Squares of spin sums for a Heisenberg magnet on a trigonal bipyramid

Site i has spin sᵢ and spin vector Sᵢ (ħ = 1). Enclose the lowest eigenvalue E₀ of
  (a) H = S₁·S₂ + S₁·S₃ + S₁·S₄ + S₁·S₅ + S₂·S₃ + S₂·S₄ + S₂·S₅ + S₃·S₄ + S₃·S₅, with all spins 7/2
  (b) H = S₁·S₂ + S₁·S₃ + S₁·S₄ + S₁·S₅ + S₂·S₃ + S₂·S₄ + S₂·S₅ + S₃·S₄ + S₃·S₅, with all spins 3/2
  (c) H = 4S₁·S₂ + 4S₁·S₃ + 3S₁·S₄ + 3S₁·S₅ + 4S₂·S₃ + 3S₂·S₄ + 3S₂·S₅ + 3S₃·S₄ + 3S₃·S₅, with all spins 7/2

Bounds are rounded outwards (lower ones down, upper ones up). Percentages come from the rounded numbers as printed, and those for product states are rounded up.

(a) Each Sᵢ² is a number, so any diagonal may be added to the matrix of couplings. The diagonal (1, 1, 1, 2, 2) makes it positive semidefinite:
  2H + S₁² + S₂² + S₃² + 2S₄² + 2S₅² = (1/2)(S₁ + S₂ + S₃ + 2S₄)² + (1/2)(S₁ + S₂ + S₃ + 2S₅)².
So E₀ ≥ −[63/4 + 63/4 + 63/4 + 2·(63/4) + 2·(63/4)]/2 = −441/8 = −55.125. Not every square can vanish:
  (S₁ + S₂ + S₃ + 2S₄)² ≥ 27/4. With A = S₁ + S₂ + S₃ and B = S₄ it equals 2(A + B)² − A² + 2B², which is least when A + B, A and B have the spins 3, 13/2 and 7/2.
  (S₁ + S₂ + S₃ + 2S₅)² ≥ 27/4. With A = S₁ + S₂ + S₃ and B = S₅ it equals 2(A + B)² − A² + 2B², which is least when the spins are 3, 13/2 and 7/2.
This adds [(1/2)·(27/4) + (1/2)·(27/4)]/2, and E₀ ≥ −207/4 = −51.75.

For an upper bound, take coherent spins in a plane, with sites 1 to 5 at 0°, 300°, 240°, 120°, 120°. Each bond gives its coupling times sᵢsⱼ times a cosine. Leaving out any zeros, ⟨H⟩ = (49/4)·(1/2) + (49/4)·(−1/2) + (49/4)·(−1/2) + (49/4)·(−1/2) + (49/4)·(1/2) + (49/4)·(−1) + (49/4)·(−1) + (49/4)·(−1/2) + (49/4)·(−1/2) = −343/8 = −42.875. For classical vectors of lengths sᵢ the same identity gives H ≥ −343/8, so this is a classical ground state.

To do better, take the state with
  S₁ and S₄ + S₅ (spin 7) coupled to spin 7/2 up, with scalar product −28 and ⟨S₁ᶻ⟩ = −49/18, ⟨S₄ᶻ⟩ = ⟨S₅ᶻ⟩ = 28/9
  the singlet S₂·S₃ = −63/4
In a group of sites at its largest spin p, Sᵢ acts as sᵢ/p times the group's spin, and an inner bond gives sᵢsⱼ. The moments follow from a rule: if spins p and q are coupled to total spin S with Sᶻ = S, the first has the mean z component [S(S+1) + p(p+1) − q(q+1)]/(2S + 2). A bond between separate factors of the state gives ⟨Sᵢᶻ⟩⟨Sⱼᶻ⟩. This gives ⟨H⟩ = −14 − 14 − 63/4 = −175/4 = −43.75.

Hence −51.75 ≤ E₀ ≤ −43.75, a gap of 18% of the trial energy's depth below the spectrum's mean (at 0). Numerically (uncertified) E₀ ≈ −51.2500, so the upper bound has 94% of the slack.

(b) The diagonal (1, 1, 1, 2, 2) makes the couplings positive semidefinite:
  2H + S₁² + S₂² + S₃² + 2S₄² + 2S₅² = (1/2)(S₁ + S₂ + S₃ + 2S₄)² + (1/2)(S₁ + S₂ + S₃ + 2S₅)².
So E₀ ≥ −[15/4 + 15/4 + 15/4 + 2·(15/4) + 2·(15/4)]/2 = −105/8 = −13.125. Also
  (S₁ + S₂ + S₃ + 2S₄)² ≥ 11/4. With A = S₁ + S₂ + S₃ and B = S₄ it equals 2(A + B)² − A² + 2B², which is least when the spins are 1, 5/2 and 3/2.
  (S₁ + S₂ + S₃ + 2S₅)² ≥ 11/4. With A = S₁ + S₂ + S₃ and B = S₅ it equals 2(A + B)² − A² + 2B², which is least when the spins are 1, 5/2 and 3/2.
This adds [(1/2)·(11/4) + (1/2)·(11/4)]/2, and E₀ ≥ −47/4 = −11.75.

For an upper bound, take coherent spins in a plane, with sites 1 to 5 at 0°, 300°, 240°, 120°, 120°. Then ⟨H⟩ = (9/4)·(1/2) + (9/4)·(−1/2) + (9/4)·(−1/2) + (9/4)·(−1/2) + (9/4)·(1/2) + (9/4)·(−1) + (9/4)·(−1) + (9/4)·(−1/2) + (9/4)·(−1/2) = −63/8 = −7.875. For classical vectors the same identity gives H ≥ −63/8, so this is a classical ground state.

To do better, take the state with
  S₄ + S₅ (spin 3) and S₃ coupled to spin 3/2 up, with scalar product −6 and ⟨S₃ᶻ⟩ = −9/10, ⟨S₄ᶻ⟩ = ⟨S₅ᶻ⟩ = 6/5
  the singlet S₁·S₂ = −15/4
This gives ⟨H⟩ = −15/4 − 3 − 3 = −39/4 = −9.75.

Hence −11.75 ≤ E₀ ≤ −9.75, a gap of 21% of the trial energy's depth below the spectrum's mean (at 0). Numerically E₀ ≈ −11.2500, so the upper bound has 75% of the slack.

(c) The diagonal (4, 4, 4, 9/2, 9/2) makes the couplings positive semidefinite:
  2H + 4S₁² + 4S₂² + 4S₃² + (9/2)S₄² + (9/2)S₅² = (1/2)(2S₁ + 2S₂ + 2S₃ + 3S₄)² + (1/2)(2S₁ + 2S₂ + 2S₃ + 3S₅)².
So E₀ ≥ −[4·(63/4) + 4·(63/4) + 4·(63/4) + (9/2)·(63/4) + (9/2)·(63/4)]/2 = −1323/8 = −165.375. Also
  (2S₁ + 2S₂ + 2S₃ + 3S₄)² ≥ 39/4. With A = S₁ + S₂ + S₃ and B = S₄ it equals 6(A + B)² − 2A² + 3B², which is least when the spins are 1, 9/2 and 7/2.
  (2S₁ + 2S₂ + 2S₃ + 3S₅)² ≥ 39/4. With A = S₁ + S₂ + S₃ and B = S₅ it equals 6(A + B)² − 2A² + 3B², which is least when the spins are 1, 9/2 and 7/2.
This adds [(1/2)·(39/4) + (1/2)·(39/4)]/2, and E₀ ≥ −321/2 = −160.5.

For an upper bound, take coherent spins in a plane, with sites 1 to 5 at 0°, 300°, 210°, 120°, 120°. Then ⟨H⟩ = 49·(1/2) + 49·(−√3/2) + (147/4)·(−1/2) + (147/4)·(−1/2) + (147/4)·(−1) + (147/4)·(−1) = −343/4 − 49√3/2 ≤ −128.1852. For classical vectors the same identity gives H ≥ −1029/8, so no product state is more than 0.4% deeper.

To do better, take the state with
  S₁ and S₄ + S₅ (spin 7) coupled to spin 7/2 up, with scalar product −28 and ⟨S₁ᶻ⟩ = −49/18, ⟨S₄ᶻ⟩ = ⟨S₅ᶻ⟩ = 28/9
  the singlet S₂·S₃ = −63/4
This gives ⟨H⟩ = 3·(−14) + 3·(−14) + 4·(−63/4) = −147.

Hence −160.5 ≤ E₀ ≤ −147, a gap of 9.2% of the trial energy's depth below the spectrum's mean (at 0). Numerically E₀ ≈ −155.0000, so the upper bound has 59% of the slack.